The dipole moment μ_z of chromone from energy bounds alone

Chromone, C₉H₆O₂, has the SMILES O=c1ccoc2ccccc12, whose order numbers its heavy atoms. It is held planar, with these (y, z) in Å: O1 (−2.20, 1.93), C2 (−1.02, 1.61), C3 (0.09, 2.57), C4 (1.37, 2.16), O5 (1.76, 0.87), C6 (0.80, −0.11), C7 (1.25, −1.44), C8 (0.32, −2.46), C9 (−1.06, −2.18), C10 (−1.49, −0.86), C11 (−0.57, 0.19). Hydrogens lie on the outer bisectors, with C–H = 1.09 Å. Ĥ is the Coulomb Hamiltonian of 6 of its 12 valence π electrons (70 electrons in all are frozen) in 8 orbitals: π₄² π₅² π₆² of Hartree–Fock (RHF) in 6-31G, and the 5 virtual π combinations closest to the STO-3G space. Its rounded integrals define a finite-basis problem, not the continuum one. Energies are in mEh, with totals counted from E(RHF) = −493.823 Eh. The Fock levels are π₄ −388 (32% on C3), π₅ −361 (29% on C11), π₆ −336 (24% on C9), π₇ 140 (24% on C2), π₈ 194 (26% on C6), π₉ 227, π₁₀ 346 (24% on C2) and π₁₁ 459 (20% on C11). Percentages are uncertified weights of orbitals on atoms and, below, of vectors in excitations i → a of the RHF determinant (only the largest are listed).

ψ is the lowest of 1176 ¹A′ states (in Cs), and A is the dipole moment μ_z, Σqz over all charges q, about the centre of nuclear charge (in D). Operators are projected on these states. Enclose ⟨A⟩ in ψ from the concavity of the lowest energy of Ĥ + λA, using a sharp floor under the second level and these trial states, found anew at each λ in fixed orbitals: configuration interaction truncated by excitation rank. Bounds are rounded outwards. Widths are taken from the printed bounds; other table entries, intermediate steps and diagnostics use unrounded values.

As exceptions, the worked example's bounds on ⟨A⟩, its δ, each λ* and ratios quoted in the text come from the printed numbers. The Ritz bound U is rounded up, and Temple's L down.

Shell by shell, RHF gives −6.714 (frozen electrons) − 2×5.222 (π₄) + 2×5.281 (π₅) + 2×2.434 (π₆) ≈ −1.73. A's spectrum lies between A₋ = −60 and A₊ = 51. With ψ as a trial state, the lowest ¹A′ level of Ĥ + λ(A + 1.7) obeys E₀(λ) ≤ E₀(0) + λ(⟨A⟩ + 1.7). So ⟨A⟩ is enclosed by a Ritz bound U ≥ E₀(0) and Temple's L = E − σ²/(β − E) ≤ E₀(±λ), where E and σ are a trial state's mean energy and spread. β is the second level (at λ = 0, 47% π₆ → π₇) rounded down, and is proved by an untimed Cholesky factorization after lifting the lowest state. λ is in mEh per D.

CISDT (466 functions) has U = −53.9. At λ = 10, L = −66.67 − 53.323²/(156 + 66.67) ≈ −79.5, so ⟨A⟩ ≥ −1.7 + (−79.5 + 53.9)/10 ≈ −4.3. At λ = −10, L = −66.58 − 55.858²/(188 + 66.58) ≈ −78.9, so ⟨A⟩ ≤ −1.7 + (−53.9 + 78.9)/10 ≈ 0.8.
λ | E | σ | β | L | ⟨A⟩
−50 | −585.3 | 59.7 | −547 | −678.5 | ≤ 10.8
−20 | −102.0 | 50.2 | 50 | −118.6 | ≤ 1.6
−10 | −66.6 | 55.9 | 188 | −78.9 | ≤ 0.8
−5 | −57.4 | 57.4 | 211 | −69.7 | ≤ 1.5
−2 | −54.6 | 57.6 | 214 | −67.1 | ≤ 4.9
0 | −54.0 | 57.5 | 213 | −66.4 | –
2 | −54.3 | 57.2 | 209 | −66.8 | ≥ −8.2
5 | −56.8 | 56.1 | 198 | −69.2 | ≥ −4.8
10 | −66.7 | 53.3 | 156 | −79.5 | ≥ −4.3
20 | −114.2 | 46.3 | 20 | −130.2 | ≥ −5.6
50 | −627.8 | 57.3 | −555 | −672.9 | ≥ −14.1

Summed over excited states, the uncertified curvature −E₀″(0) is χ = 2×2.58²/331 (23% π₆ → π₇) + 2×2.63²/354 (28% π₆ → π₈) + 2×2.78²/363 (46% π₄ → π₇) + 2×3.13²/420 (36% π₅ → π₉) + … ≈ 0.243. If the uncertainty δ = U − L(0) = 12.5 and χ stayed constant, ±λ would give a width of 2δ/λ + χλ, which is least, 4.9, at λ* = √(25.0/0.243) ≈ 10. Of the actual 5.1, rounding aside, about 49% comes from curvature, 42% from the errors of L and the rest from the error of U.

For each trial space, trying round λ in a range set by λ*, the excitation gap and A's spread, and with the width in units of 0.121, the distance from RHF's −1.728 to the uncertified true −1.607:
trial | dimension | ms each | δ | λ* | best λ tried | lower | upper | width
RHF | 1 | <0.1 | 220 | 43 | ±10 | −36 | 27 | 520
CISD | 136 | 1 | 17 | 12 | ±10 | −5.5 | 1.8 | 60
CISDT | 466 | 11 | 12 | 10 | ±10 | −4.3 | 0.8 | 42
CISDTQ | 901 | 74 | 0.43 | 1.9 | ±2 | −2.07 | −1.15 | 7.6
CISDTQ5 | 1126 | 140 | 0.18 | 1.2 | ±1 | −1.91 | −1.30 | 5.0

From CISDT to CISDTQ5, δ shrinks 67-fold and the width 8.4-fold. Every interval contains the RHF value, −1.728, so the direction of the correlation shift is not decided. ⟨A⟩ is negative, as CISDTQ is the first to prove. Of the uncertified shift, 0.121, changes of occupation (chiefly π₄ −0.048, π₅ −0.048, π₆ −0.051, π₈ +0.045 and π₉ +0.042) supply −0.042. The other 0.163 is off-diagonal, A_pq times the density matrix, with its largest terms from π₅–π₇ (2×3.21×0.0147 ≈ 0.094), π₇–π₁₀ (2×2.39×0.0143 ≈ 0.068) and π₇–π₉ (2×5.58×0.00450 ≈ 0.050).